A relativistic kinetic energy with a linear-plus-cubic potential on the line

(a) A particle on the line has H = √(p² + M²) + V with M = 0 and V = 2|x|³ + |x| (ħ = c = 1). Enclose its lowest energy E₀.
(b) Enclose its lowest energy E₀ among odd states. The rest is as in (a).

Bounds are rounded outwards (lower ones down, upper ones up), and Kato's constant is rounded down. Gaps and percentages come from the rounded numbers as printed.

(a) As e^(−t|p|) preserves positivity, Barta's |p| ≥ (|p|φ)/φ holds for φ > 0. On the Poisson kernel b(b² + x²)^(−1), |p| acts as −∂/∂b. Take x > 0, since all terms are even.

φ = (9/16 + x²)^(−1) gives |p| ≥ (3/4 − 4x²/3)/(9/16 + x²). With U = V + (3/4 − 4x²/3)/(9/16 + x²),
  (16x² + 9)(U − 47/38) = 32x⁵ + 34x³ − 2344x²/57 + 9x + 33/38 = (x − 1/2)²(32x³ + 32x² + 58x + 33/76) + (1925/228)(x − 3/10)² ≥ 0
so E₀ ≥ 47/38 > 1.236.

Upper bound. The state ψ = e^(−a²x²/2) has ⟨H⟩ = a/√π + 2/(√π·a³) + 1/(√π·a). That is least near a = 1.73, and a = 5/3 gives E₀ ≤ 5/(3√π) + 54/(125√π) + 3/(5√π) = 1012/(375√π) < 1.523.

So 1.236 ≤ E₀ ≤ 1.523, a gap of 19% of the height above M + min V (1.52). Numerically (uncertified) E₀ ≈ 1.5169. On the same scale the lower bound misses it by 18%, and the upper by 0.40%.

(b) Writing ψ = xf(|x|) makes f a radial function in 3 dimensions, on which |p| acts as it does there. On the Poisson kernel b(b² + x²)^(−2), and on its integral over b, |p| acts as −∂/∂b.

Kato's inequality has the constant 2/π > 5/8 here, so |p| ≥ (5/8)/x. With U = V + (5/8)/x,
  x(U − 2) = 2x⁴ + x² − 2x + 5/8 = (x − 1/2)²(2x² + 2x + 5/2) ≥ 0
so E₀ ≥ 2.

φ = (1/4 + x²)^(−1) gives |p| ≥ 1/(1/4 + x²). With U = V + 1/(1/4 + x²),
  (4x² + 1)(U − 21/8) = 8x⁵ + 6x³ − 21x²/2 + x + 11/8 = (x − 5/8)²(8x³ + 10x² + 123x/8 + 715/256) + (517/256)(x − 3/8)² ≥ 0
so E₀ ≥ 21/8 = 2.625.

φ = (16/25 + x²)^(−2) gives |p| ≥ (12/5 − 5x²/4)/(16/25 + x²). With U = V + (12/5 − 5x²/4)/(16/25 + x²),
  (25x² + 16)(U − 238/81) = 50x⁵ + 57x³ − 33925x²/324 + 16x + 1052/81 = (x − 2/3)²(50x³ + 200x²/3 + 371x/3 + 263/9) + 431x²/324 ≥ 0
so E₀ ≥ 238/81 > 2.938.

Upper bound. The state f = e^(−a²x²/2) has ⟨H⟩ = 2a/√π + 8/(√π·a³) + 2/(√π·a). That is least near a = 2.00, and a = 2 gives E₀ ≤ 4/√π + 1/√π + 1/√π = 6/√π < 3.386.

So 2.938 ≤ E₀ ≤ 3.386, a gap of 13% of the height above M + min V (3.38). Numerically (uncertified) E₀ ≈ 3.3826. On the same scale the lower bounds 2.000, 2.625 and 2.938 miss it by 41%, 22% and 13%, and the upper by 0.10%.